Four spinless fermions in a harmonic trap with a barrier, in one dimension

Four spinless fermions (ħ = m = 1) move in the continuum on the whole line, in the potential v(x) = 0.5x² + 3 exp(−(x − 0.25)²/0.25). They have the Rydberg-dressed repulsion w(r) = 2/[1 + (r/2)⁶]. E is the lowest level, and E′ the second level.

Bounds, including those on orbital energies, are rounded outwards (lower ones down, upper ones up). Gaps come from the printed numbers.

Cutting the line at ±6 with Neumann conditions can only lower E, and v ≥ 18.000 outside. With one, two, three or four particles out there, their repulsion dropped and the rest bounded as below, the energy is at least 9.014 + 18.000 = 27.014, 3.864 + 2 × 18.000 = 39.864, 1.283 + 3 × 18.000 = 55.283 or 4 × 18.000 = 72.000. So a lower bound for |x| < 6 holds on the whole line, up to 27.014.

Inside the cuts, orbitals 1 to 7 have energies of at least 1.283, 1.887, 3.004, 3.860, 4.824, 5.795, 6.748. Dropping w gives E ≥ 1.283 + 1.887 + 3.004 + 3.860 = 10.034.

A preliminary trial state gives E ≤ 15.45. Bazley's inequality w ≥ P[P(w + c)⁻¹P]⁻¹P − c holds for any projection P and shift c > 0. If P keeps the orbital products with energy under the cutoff 15.45 + 6c, all others stay at or above 15.45, and a finite matrix gives the bound. Projected singly, the pairs in the orbitals (1,2,3,4), even or odd under exchange, would trade means for harmonic means:
pair | number | ⟨w⟩ | 1/⟨1/(w + 0.3)⟩ − 0.3
(1,2) odd | 1 | 1.033 − 0.142 ≈ 0.891 | 0.536
(1,3) odd | 1 | 1.576 − 0.081 ≈ 1.495 | 1.086
(1,4) odd | 1 | 0.966 + 0.027 ≈ 0.993 | 0.456
(2,3) odd | 1 | 0.961 − 0.118 ≈ 0.843 | 0.342
(2,4) odd | 1 | 1.383 − 0.086 ≈ 1.297 | 0.676
(3,4) odd | 1 | 0.919 − 0.313 ≈ 0.606 | 0.228
First order is about 10.034 + 0.891 + 1.495 + 0.993 + 0.843 + 1.297 + 0.606 ≈ 16.159. The cutoff 17.25 keeps 38 states and gives 15.400. The best trial state's main configurations in the first eight orbitals have these uncertified weights.
orbitals | energy | in that matrix's lowest state | in the best trial state
(1,2,3,4) | 1.283 + 1.887 + 3.004 + 3.860 = 10.034 | 0.6815 | 0.6894
(1,2,4,5) | 1.283 + 1.887 + 3.860 + 4.824 = 11.854 | 0.1806 | 0.1769
(1,2,3,6) | 1.283 + 1.887 + 3.004 + 5.795 = 11.969 | 0.0948 | 0.0929
(1,2,3,5) | 1.283 + 1.887 + 3.004 + 4.824 = 10.998 | 0.0154 | 0.0155
(1,2,5,6) | 1.283 + 1.887 + 4.824 + 5.795 = 13.789 | 0.0121 | 0.0113
(1,2,4,7) | 1.283 + 1.887 + 3.860 + 6.748 = 13.778 | 0.0065 | 0.0059
(1,2,3,7) | 1.283 + 1.887 + 3.004 + 6.748 = 12.922 | 0.0023 | 0.0022
all others | – | 0.0068 | 0.0059

Rayleigh–Ritz with walls at ±6 gives upper bounds, and gaps are relative to w's effect, 5.41.
c | cutoff | Neumann states | lower | upper | gap | time
0.3 | 17.25 | 38 | 15.400 | 15.451 | 0.94% | 40 ms
1 | 21.45 | 136 | 15.4366 | 15.4454 | 0.16% | 60 ms
2 | 27.45 | 490 | 15.44340 | 15.44411 | 0.013% | 0.17 s
3 | 33.45 | 1256 | 15.44379 | 15.44406 | 0.0050% | 0.85 s
So 15.44379 ≤ E ≤ 15.44406. The trial state has ⟨Σw⟩ ≈ 4.79 and largest natural occupations 1.000, 1.000, 0.997, 0.997.

The same method encloses the other states.
state | bound without w (inside the cuts) | main orbitals and weight | lower | upper | minus E
second level | 10.998 | (1,2,3,5), 65% | 16.62416 | 16.62442 | [1.18010, 1.18063]
third level | 11.854 | (1,2,4,5), 31% | 17.16220 | 17.16250 | [1.71814, 1.71871]

Other repulsions give:
w | E | E′ − E
0.2/[1 + (r/2)⁶] | [10.64108, 10.64110] | [0.98551, 0.98561]
0.5/[1 + (r/2)⁶] | [11.51807, 11.51832] | [1.02038, 1.02089]
1/[1 + (r/2)⁶] | [12.90630, 12.90673] | [1.08054, 1.08146]
3/[1 + (r/2)⁶] | [17.7139, 17.7160] | [1.2245, 1.2289]